Bounding an observable with 2-RDM conditions: 8 electrons in 7 orbitals of the molecule C1CN2OC12

The molecule C₃H₅NO (SMILES C1CN2OC12, with its heavy atoms numbered from the left). Bond lengths in Å: C1–C2 1.54; C2–N 1.49; C2–H8 1.09. We keep 8 electrons in 7 atom-centred combinations of RHF/6-31G orbitals, and freeze the other 30. They are 1 = sp(C2→N), 2 = sp(N→C2), 3 = sp(C1→C2), 4 = sp(C2→C1), 5 = sp(C2→H8), 6 = s(H8), 7 = p(O).

H = Σ h_pq E_pq + ½ Σ (pq|rs)(E_pq E_rs − δ_qr E_ps), where E_pq = a_p†a_q + b_p†b_q, and a and b annihilate up and down electrons. Our bounds are for this finite model, defined by these rounded integrals, with h_pq = h_qp, (pq|rs) = (qp|rs) = (rs|pq) and all others zero. Repulsion integrals under 6 were replaced by their mean field. All energies are in millihartree.
h11 = −3399, h22 = −3187, h33 = −2642, h44 = −3340, h55 = −3340, h66 = −2444, h77 = −2733, h12 = −452, h13 = −90, h14 = −155, h15 = −91, h16 = −86, h17 = 4, h23 = −26, h24 = −79, h25 = −25, h26 = −28, h27 = −74, h34 = −430, h35 = −52, h36 = −41, h37 = −5, h45 = −76, h46 = −86, h47 = −4, h56 = −379, h57 = 21, h67 = −15
(11|11) = 758, (11|22) = 492, (11|33) = 362, (11|44) = 635, (11|55) = 647, (11|66) = 376, (11|77) = 247, (22|22) = 930, (22|33) = 273, (22|44) = 372, (22|55) = 372, (22|66) = 260, (22|77) = 330, (33|33) = 778, (33|44) = 474, (33|55) = 358, (33|66) = 251, (33|77) = 224, (44|44) = 786, (44|55) = 649, (44|66) = 375, (44|77) = 229, (55|55) = 805, (55|66) = 496, (55|77) = 212, (66|66) = 819, (66|77) = 157, (77|77) = 787
(12|12) = 14, (14|14) = 63, (15|15) = 68, (34|34) = 13, (45|45) = 68, (46|46) = 6, (56|56) = 14
(11|12) = 20, (11|13) = 12, (11|14) = 35, (11|15) = 30, (11|16) = 17, (11|35) = 13, (11|45) = −19, (11|46) = 17, (11|56) = −20, (22|12) = 14, (22|13) = 9, (22|14) = 36, (22|15) = 28, (22|16) = 13, (22|24) = −16, (22|25) = −22, (22|27) = −13, (22|45) = −18, (22|46) = 8, (22|56) = −6, (33|13) = −12, (33|14) = 26, (33|15) = −16, (33|16) = 7, (33|34) = 15, (33|35) = −20, (33|36) = −6, (33|37) = −6, (33|45) = 21, (33|46) = 15, (33|56) = −7, (44|14) = 28, (44|15) = −22, (44|16) = 15, (44|24) = 9, (44|25) = 9, (44|34) = 18, (44|45) = 27, (44|46) = 21, (44|56) = −22, (44|57) = 6, (55|13) = 11, (55|14) = −14, (55|15) = 25, (55|16) = 6, (55|24) = 8, (55|25) = 12, (55|34) = −7, (55|35) = 18, (55|45) = 25, (55|46) = 7, (55|57) = 10, (66|14) = −17, (66|15) = 20, (66|16) = −17, (66|25) = 8, (66|35) = 12, (66|45) = 21, (66|46) = −22, (66|56) = 25, (77|14) = 18, (77|16) = 7, (77|25) = −10, (77|45) = −13, (77|46) = 7, (77|56) = −6
(12|14) = 7, (12|15) = 6, (14|16) = 6, (14|45) = −6, (14|46) = 6, (15|45) = −6, (34|45) = 6, (45|56) = 6

We want two-sided bounds on A = n3, the number of electrons in sp(C1→C2), in the lowest singlet. Which conditions matter for it? The variational 2-RDM (two-electron reduced density matrix) lower bound, or bootstrap, is a semidefinite program. Its unknowns are the one- and two-body moments (expectation values), and it minimizes ⟨H⟩ under conditions that the true state meets. The moments that it finds, the minimizer, need not be those of any state. They can be taken real, and averaged over spin rotations. We start with the sum rules ⟨N⟩ = 8, ⟨E_pq N⟩ = 8⟨E_pq⟩ and ⟨S²⟩ = 0, and with ⟨O†O⟩ ≥ 0 for every O that removes two electrons (the P condition), adds two (Q) or moves one (G). To bound A, we minimize ⟨A⟩ or ⟨−A⟩ instead, with the ceiling ⟨H⟩ ≤ −16082.41, which is just above the energy of the trial state. At each step we try further conditions, going on to larger ones, up to a limit, if none gains much. We shortlist them by their results, and from that list keep the cheapest that narrows the range at least nine tenths as much as the best. Tables also give the gain in the energy bound.

For orbital 1, say, α1 = a1†a1, β1 = b1†b1, α1′ = 1 − α1, n1 = E11, m1 = 2 − n1, q1 = n1 − 1, and S1 is its spin. A configuration lists the number of electrons in each orbital. We compare with a trial state, here the lowest singlet eigenvector, at −16082.421. Its main configurations, with their weights rounded down, are 1111112 19.6%, 0211112 9.5%, 1111202 9.0%, 1120112 6.9%, 1102112 6.6%, 1111022 5.0%. Numbers are computed in floating point unless they are called proved. Proved bounds are rounded outwards. Unproved energies and gains can be off by 1 in their last digit, as we round them so that they add up. Working uses the printed numbers, an expectation value given without working uses the unrounded moments, and a 0 may be a small number rounded.

The trial state has ⟨A⟩ = 1.0068. Adding λA to H, made Hermitian, would change its energy by λ⟨A⟩ − ½χλ² to second order, with χ = 0.862 per hartree. So actual states with a small extra energy g can shift ⟨A⟩ by about √(2χg). P, Q and G bound the energy by −16086.289, which is g = 3.879 below the ceiling, and that suggests a range of ±0.0818. Diagonalizing H + λA for all λ shows that actual singlet states within that g shift it by −0.0817 and +0.0817 at most.

Step 1. The range is 0.9254 to 1.0887, a width of 0.1633. We always look at the end that is further from the trial state's value. Here that is the upper end, the minimizer of ⟨−A⟩. We show a few of the moments, rounded, in units of 10⁻⁵. We mostly pick ones that differ a lot from the trial state's, or that A or a test below depends on.
moment | meaning | trial state | minimizer
n3 | electrons in sp(C1→C2) | 100680 | 108865
q3 | excess electrons in sp(C1→C2) | 680 | 8865
q4 | excess electrons in sp(C2→C1) | −666 | −8810
q2q4 | excess electrons in sp(N→C2) times excess electrons in sp(C2→C1) | 2003 | 747
q4q5 | excess electrons in sp(C2→C1) times excess electrons in sp(C2→H8) | −2230 | −3397
S5·S6 | spin correlation of sp(C2→H8) and s(H8) | −43223 | −43593
E41 | an electron from sp(C2→N) to sp(C2→C1) | 2179 | 2771
Against the trial state, the minimizer changes the terms of H that move no electrons by −6.20. Among the others, it saves most on moving an electron from sp(C2→N) to sp(C2→C1) (−0.80), then an electron from sp(N→C2) to sp(C2→C1) (−0.76), then an electron from sp(C2→C1) to sp(C2→H8) (−0.53).

In the first two steps we search separately for broken equations ⟨[H, E_pq]⟩ = 0, and may reserve a numbered test for one of them, even if other kinds of test promise more. To find the other numbered tests, we scan thousands of simple inequalities at the minimizer, and pick a few that it breaks, favouring short ones with a large estimated gain. For contrast, we sometimes add one that it meets.

(1) An eigenstate's energy doesn't change to first order when sp(C1→C2) is rotated into sp(C2→C1), so ⟨[H, E43]⟩ = 0. We write out the commutator's largest terms, with the moments as plain numbers, and add the others last.
⟨[H, E43]⟩ = ⟨−179 E43 + 286 E43n4 + 278 E43m3 + 273 E43q1 + 291 E43q5 + 68 E53E45 − 420.5 q3 + …⟩ = −179(0.97486) + 286(0.43425) + 278(0.43408) + 273(−0.14114) + 291(0.13237) + 68(−0.55616) − 420.5(0.08865) + (−87.973) ≈ −92.711, which is impossible.

Erdahl's T1 condition is ⟨O†O + OO†⟩ ≥ 0 for any sum O of products of three annihilators. The three-body terms cancel.
(2) This tests the amplitude for moving an electron from sp(N→C2) to sp(C2→H8) with the T1 operators u = a2a3a4 and v = a3a4a5, writing (u,v) for ⟨u†v + vu†⟩.
(u,u) = ⟨α2α3α4 + α2′α3′α4′⟩ = ⟨1 − α2 − α3 − α4 + α2α3 + α2α4 + α3α4⟩ = 100000 − 57666 − 54433 − 45595 + 31292 + 26351 + 61 = 10
(v,v) = ⟨α3α4α5 + α3′α4′α5′⟩ = ⟨1 − α3 − α4 − α5 + α3α4 + α3α5 + α4α5⟩ = 100000 − 54433 − 45595 − 56771 + 61 + 30998 + 25779 = 39
(u,v) = ⟨−a5†a2 + a5†a2α3 + a5†a2α4⟩ = −97 + 142 + (−106) = −61
For O = u + v, (O,O) = 10 + 39 + 2(−61) = −73, which is impossible. The trial state gives 71.

T2 is like T1, but for products of a creator followed by two annihilators.
(3) This tests the amplitude for moving an electron from p(O) to s(H8) with the T2 operators u = b5†a5a6, v = b1†a1a6 and w = b5†a5a7.
(u,u) = ⟨α5β5′α6 + α5′β5α6′⟩ = ⟨β5 − α5β5 + α5α6 − β5α6⟩ = 56771 − 27661 + 132 − 29194 = 48
(v,v) = ⟨α1β1′α6 + α1′β1α6′⟩ = ⟨β1 − α1β1 + α1α6 − β1α6⟩ = 42891 − 13570 + 18515 − 19596 = 28240
(w,w) = ⟨α5β5′α7 + α5′β5α7′⟩ = ⟨α5 − α5β5 − α5α7′ + β5α7′⟩ = 56771 − 27661 − 434 + 379 = 29055
(u,v) = ⟨−a1†b5†b1a5⟩ = 1076
(u,w) = ⟨a6†a7α5 − a6†a7β5⟩ = 2511 − 1468 = 1043
(v,w) = 0
For O = 20u − v − w, (O,O) = 400(48) + 28240 + 29055 − 40(1076) − 40(1043) + 2(0) = −8265, which is impossible. The trial state gives 33654.

T2′ extends T2 by letting each of its two squares add its own single annihilators, on any of the same orbitals, to O. Braces limit O to some orbitals. Three sets in braces give the orbitals for each of O's three factors. Doublet or quartet limits O to that spin. The Brillouin conditions are ⟨[H, E_pq]⟩ = 0, which holds in any eigenstate.
A condition's cost is its number of Lagrange multipliers: one for an equation or inequality, and r(r + 1)/2 for each spin block with r rows, which makes 3724 for P, Q and G.
To search for good orbitals for a type of condition, we estimate the gains of many choices for the end that we look at, solve with up to three of the most promising, and list the best for that end. Other candidates may just take the orbitals of a numbered test. In all we solve with 18 conditions, and list 10.
condition | cost | energy gain | least ⟨A⟩ | greatest ⟨A⟩ | width
(3) alone | 1 | 0.021 | 0.9255 | 1.0884 | 0.1629
(1) alone | 1 | 0.000 | 0.9894 | 1.0254 | 0.0360
(3) with any coefficients | 6 | 0.062 | 0.9259 | 1.0879 | 0.1620
T1 on {3}{4}{2,5} | 13 | 0.053 | 0.9259 | 1.0881 | 0.1622
Brillouin conditions | 21 | 0.000 | 0.9993 | 1.0142 | 0.0149
T1 on {2,3,4,5} | 220 | 0.303 | 0.9286 | 1.0854 | 0.1568
T2 on {1,2,5,6}†{4}{1,3,4} | 246 | 0.355 | 0.9292 | 1.0851 | 0.1559
doublet T2 on {3,5,6}†{3,4}{2,3,6} | 561 | 0.472 | 0.9302 | 1.0834 | 0.1532
T2′ on {1,2,3,5,6}†{4}{1,3,4} | 758 | 0.473 | 0.9304 | 1.0837 | 0.1533
T1 on {1,3,4,5,6} | 875 | 1.092 | 0.9377 | 1.0762 | 0.1385
The Brillouin conditions close 0% of the energy gap, but 91% of the range. We keep the Brillouin conditions.

Step 2. We look at the lower end, the minimizer of ⟨A⟩.
moment | meaning | trial state | minimizer
n3 | electrons in sp(C1→C2) | 100680 | 99929
q3 | excess electrons in sp(C1→C2) | 680 | −71
S1·S3 | spin correlation of sp(C2→N) and sp(C1→C2) | −1209 | −1959
S3·S4 | spin correlation of sp(C1→C2) and sp(C2→C1) | −44026 | −44605
E31 | an electron from sp(C2→N) to sp(C1→C2) | −236 | 167

(4) This tests the spins and occupations of sp(C2→N), sp(C1→C2) and sp(C2→C1) with the T2 operators u = b4†a3a4, v = b1†a1a3 and w = b5†a3a5.
(u,u) = ⟨α3α4β4′ + α3′α4′β4⟩ = ⟨β4 + α3α4 − α3β4 − α4β4⟩ = 56
(v,v) = ⟨α1β1′α3 + α1′β1α3′⟩ = ⟨β1 − α1β1 + α1α3 − β1α3⟩ = 27876
(w,w) = ⟨α3α5β5′ + α3′α5′β5⟩ = ⟨β5 + α3α5 − α3β5 − α5β5⟩ = 28182
(u,v) = ⟨a1†b4†b1a4⟩ = −1242
(u,w) = ⟨−a4†b5†b4a5⟩ = 1095
(v,w) = ⟨a1†b5†b1a5⟩ = −1045
For O = 20u + v − w, (O,O) = 400(56) + 27876 + 28182 + 40(−1242) − 40(1095) − 2(−1045) = −12932, which is impossible. The trial state gives 34284.

We can ask that a few orbitals have a positive reduced density matrix, with only the electron numbers and spins that the other orbitals can complete. Its higher moments are new unknowns, shared with any other condition on those orbitals. A triangle inequality says that the probabilities of an occupation pattern on three spin orbitals and of its opposite have a nonnegative sum. The stability condition is ⟨[O†, [H, O]]⟩ ≥ 0 for every combination O of the E_pq, which keeps N and S and so can't lower the energy.
We solve with 13 conditions, and list 8.
condition | cost | energy gain | least ⟨A⟩ | greatest ⟨A⟩ | width
(4) alone | 1 | 0.009 | 0.9993 | 1.0142 | 0.0149
quartet T2 on {1,2,3,4} | 300 | 0.547 | 1.0000 | 1.0137 | 0.0137
quartet T1 | 630 | 0.590 | 0.9997 | 1.0134 | 0.0137
all triangle inequalities | 728 | 0.000 | 0.9993 | 1.0142 | 0.0149
density matrix of {1,3,4,5} | 902 | 1.431 | 1.0014 | 1.0123 | 0.0109
density matrix of {1,3,4,6} | 902 | 1.397 | 1.0013 | 1.0124 | 0.0111
T2 on {2,3,4,5}†{4,5}{3,5,6} | 1200 | 0.637 | 1.0000 | 1.0137 | 0.0137
stability condition | 1225 | 0.000 | 0.9993 | 1.0142 | 0.0149
We keep the density matrix of {1,3,4,5}.

Step 3. We look at the upper end, the minimizer of ⟨−A⟩.
moment | meaning | trial state | minimizer
n3 | electrons in sp(C1→C2) | 100680 | 101225
S1·S2 | spin correlation of sp(C2→N) and sp(N→C2) | −42898 | −43354
S1·S5 | spin correlation of sp(C2→N) and sp(C2→H8) | 1179 | 1891
S5·S6 | spin correlation of sp(C2→H8) and s(H8) | −43223 | −43528
E54² | a pair from sp(C2→C1) to sp(C2→H8) | −656 | −1605

(5) X = α5 + α6 − α7′ takes integer values, so X(X − 1) ≥ 0.
⟨½X(X − 1)⟩ = ⟨α7′ + α5α6 − α5α7′ − α6α7′⟩ = 754 + 142 − 455 − 422 = 19, so it holds. The trial state gives 55.

(6) This tests the amplitude for moving an electron from sp(C1→C2) to sp(C2→C1) with the T1 operators u = a3a5a6, v = a4a5a6 and w = a1a5a6.
(u,u) = ⟨α3α5α6 + α3′α5′α6′⟩ = ⟨1 − α3 − α5 − α6 + α3α5 + α3α6 + α5α6⟩ = 61
(v,v) = ⟨α4α5α6 + α4′α5′α6′⟩ = ⟨1 − α4 − α5 − α6 + α4α5 + α4α6 + α5α6⟩ = 57
(w,w) = ⟨α1α5α6 + α1′α5′α6′⟩ = ⟨1 − α1 − α5 − α6 + α1α5 + α1α6 + α5α6⟩ = 123
(u,v) = ⟨−a4†a3 + a4†a3α5 + a4†a3α6⟩ = 54
(u,w) = ⟨−a3†a1 + a3†a1α5 + a3†a1α6⟩ = −63
(v,w) = ⟨−a4†a1 + a4†a1α5 + a4†a1α6⟩ = 77
For O = 3u − 3v + 2w, (O,O) = 9(61) + 9(57) + 4(123) − 18(54) + 12(−63) − 12(77) = −1098, which is impossible. The trial state gives 802.

(7) This tests the amplitude for moving an electron from p(O) to sp(N→C2) with the T2 operators u = b1†a1a2, v = b1†a1a7 and w = b5†a2a5.
(u,u) = ⟨α1β1′α2 + α1′β1α2′⟩ = ⟨β1 − α1β1 + α1α2 − β1α2⟩ = 404
(v,v) = ⟨α1β1′α7 + α1′β1α7′⟩ = ⟨α1 − α1β1 − α1α7′ + β1α7′⟩ = 28926
(w,w) = ⟨α2α5β5′ + α2′α5′β5⟩ = ⟨β5 + α2α5 − α2β5 − α5β5⟩ = 27888
(u,v) = ⟨a2†a7α1 − a2†a7β1⟩ = 3260
(u,w) = ⟨a1†b5†b1a5⟩ = −1260
(v,w) = 0
For O = 19u − 2v + w, (O,O) = 361(404) + 4(28926) + 27888 − 76(3260) + 38(−1260) − 4(0) = −6204, which is impossible. The trial state gives 30979.

We solve with 14 conditions, and list 9.
condition | cost | energy gain | least ⟨A⟩ | greatest ⟨A⟩ | width
(6) alone | 1 | 0.014 | 1.0015 | 1.0122 | 0.0107
(7) with any coefficients | 6 | 0.001 | 1.0014 | 1.0122 | 0.0108
T1 on {5}{6}{1,3,4} | 27 | 0.038 | 1.0015 | 1.0122 | 0.0107
density matrix of {1,5,6} | 105 | 0.264 | 1.0018 | 1.0119 | 0.0101
quartet T1 on {1,2,3,4,5,6} | 210 | 0.253 | 1.0018 | 1.0118 | 0.0100
T2′ on {1,4,6}†{5,7}{6,7} | 541 | 0.325 | 1.0017 | 1.0120 | 0.0103
density matrix of {1,2,5,7} | 902 | 0.589 | 1.0019 | 1.0113 | 0.0094
stability condition | 1225 | 0.000 | 1.0014 | 1.0123 | 0.0109
density matrices of {1,2,5,6} and {1,2,5,7} | 1804 | 1.057 | 1.0028 | 1.0106 | 0.0078
We keep the density matrices of {1,2,5,6} and {1,2,5,7}.

Step 4. We look at the lower end, the minimizer of ⟨A⟩. The unit is now 10⁻⁴.
moment | meaning | trial state | minimizer
n3 | electrons in sp(C1→C2) | 10068 | 10028
q3 | excess electrons in sp(C1→C2) | 68 | 28
S2·S4 | spin correlation of sp(N→C2) and sp(C2→C1) | −119 | −151
E31 | an electron from sp(C2→N) to sp(C1→C2) | −24 | 9
E42 | an electron from sp(N→C2) to sp(C2→C1) | 110 | 135

We solve with 14 conditions, and list 8.
condition | cost | energy gain | least ⟨A⟩ | greatest ⟨A⟩ | width
density matrices of {1,2,3}, {1,2,4}, {1,3,6} and {1,3,7} | 420 | 0.061 | 1.0030 | 1.0105 | 0.0075
all triangle inequalities | 728 | 0.000 | 1.0028 | 1.0106 | 0.0078
T1 on {1,2,3,4,7} | 875 | 0.228 | 1.0032 | 1.0102 | 0.0070
density matrix of {1,2,3,4} | 902 | 0.376 | 1.0037 | 1.0100 | 0.0063
quartet T2 on {1,2,3,4,5,6,7}†{1,3,4}{2,3,4} | 903 | 0.166 | 1.0031 | 1.0103 | 0.0072
T2 on {2,3,4,5,6}†{3,4,5}{3,4,6} | 2950 | 0.055 | 1.0029 | 1.0105 | 0.0076
all of T1 | 6958 | 0.947 | 1.0048 | 1.0087 | 0.0039
T2 on {1,2,3,4,5,6,7}†{3,4,5,6}{3,4,5,6} | 7231 | 0.236 | 1.0032 | 1.0101 | 0.0069
We keep all of T1.

For comparison, we add whole conditions to P, Q and G in place of ours.
condition | cost | energy gap | width | width with the Brillouin conditions too
all of T1 | 6958 | 0.509 | 0.0599 | 0.0047
all of T2′ | 74781 | 0.032 | 0.0172 | 0.0011

For the conditions that we kept, the Lagrange multipliers write A and −A as constants plus terms with nonnegative expectation values (sum-of-squares certificates, too long to print). Rounding them and the trial state, checking in exact arithmetic and rounding the result outwards proves 1.0047 ≤ ⟨A⟩ ≤ 1.0088.